Gap of an XYZ ferromagnet at its factorizing field on the square–octagon lattice

Spins ½ sit on the square–octagon lattice (each site has 2 square bonds and 1 linking bond). H sums a term h over the bonds: P + (3/2)Q on square bonds and 2P + 2Q on linking bonds, where P projects on |↑↑⟩ − 2|↓↓⟩ and Q on the singlet. Bound the least nonzero level Δ in the limit of large tori.

All bounds are rounded outwards (lower ones down, upper ones up). The percentage width comes from the printed bounds.

In Pauli matrices, h = 5/8 − (23/40)XX′ − (7/40)YY′ − (1/8)ZZ′ − (3/20)(Z + Z′) on square bonds and h = 1 − (9/10)XX′ − (1/10)YY′ − (3/10)(Z + Z′) on linking bonds. The two uniform products of |↑⟩ ± (√2/2)|↓⟩ have zero energy, and overlap by 1/3 per site.

Upper bounds. Call one ground state's spin 0 and the orthogonal spin 1. Then h on square bonds gives 01 the energy 23/20 and 11 the energy 1/5, with amplitude −7/20 for 01 ↔ 10 and −√2/5 for 01 ↔ 11; h on linking bonds gives 01 the energy 9/5 and 11 the energy 2/5, with amplitude −1/5 for 01 ↔ 10 and −2√2/5 for 01 ↔ 11. Waves of a few flips become orthogonal to both ground states on large tori. One flip spread evenly over all sites costs 2 × 4/5 + 1 × 8/5 = 16/5. The normalized uniform waves of one flip, two on square bonds and two on linking bonds have the matrix [[16/5,−2√2/5,−4/5], [−2√2/5,61/10,0], [−4/5,0,5]], whose lowest level gives Δ ≤ 2.82. Bloch waves of all configurations within 1, 2, 3 moves of one flip (10, 32, 113 per cell, 0.06 s) give 2.82, 2.75, 2.74, and 79.4% of the best one's weight is on single flips. Allowing up to 5 moves gains nothing in the first 3 digits.

Lower bounds come from H² ≥ γH. In H², products of disjoint bonds are ≥ 0, and adjacent ones obey {h,h′} ≥ −c(h + h′), with c set by the worse parity sector of three spins:
linking then square, on ↓↑↑, ↑↓↑, ↑↑↓, ↓↓↓: h + h′ = [[24,−20,0,−8], [−20,35,−15,0], [0,−15,23,−16], [−8,0,−16,48]]/20, {h,h′} = [[40,−95,107,−104], [−95,150,−105,100], [107,−105,60,−124], [−104,100,−124,256]]/100, c = 0.5070 ≤ 0.507
square then square, on ↓↑↑, ↑↓↑, ↑↑↓, ↓↓↓: h + h′ = [[19,−15,0,−8], [−15,30,−15,0], [0,−15,19,−8], [−8,0,−8,32]]/20, {h,h′} = [[120,−285,289,−248], [−285,450,−285,240], [289,−285,120,−248], [−248,240,−248,512]]/400, c = 169/380
Also h ≤ h² ≤ (3/2)h on square bonds and h² = 2h on linking bonds. So the weakest bonds, the square ones, are left with γ = 1 − 2 × 0.507 − 2 × 169/380 ≈ −0.90, which proves nothing.

Knabe's argument squares the star of bonds at each site, which counts each adjacent pair once and each h² twice. The star of 3 has gap ≥ 0.914. Then the weakest bonds, the linking ones, are left with γ = 0.914 + 0.914 − 2 ≈ −0.17, which proves nothing.
The squares of bonds have gap ≥ 1.212 (a root of 50x³ − 475x² + 1314x − 984). Square each instead, correct the count of h², and pay c for the adjacent pairs left over. Then the weakest bonds, the linking ones, are left with γ = 2 − 4 × 0.507 ≈ −0.028, which proves nothing.

A semidefinite program instead splits H² − γH, sharing out its nearby products and each P and Q among clusters so that every cluster's operator is ≥ 0:
clusters added | shapes so far | unknown weights | Δ ≥ | seconds
three connected sites | 2 | 6 | fails (≈ −0.37) | 0.01
a site with its neighbours and all their mutual bonds | 3 | 12 | 0.537 | 0.03
loops of 4 and 8 sites | 5 | 26 | 1.48 | 0.6
all connected sets of 4 | 8 | 47 | 1.48 | 0.6
all connected sets of 5 | 15 | 133 | 1.59 | 1
Without the products of disjoint bonds, the last row would give 0.589.

So 1.59 ≤ Δ ≤ 2.74, a width of 42% of the upper bound.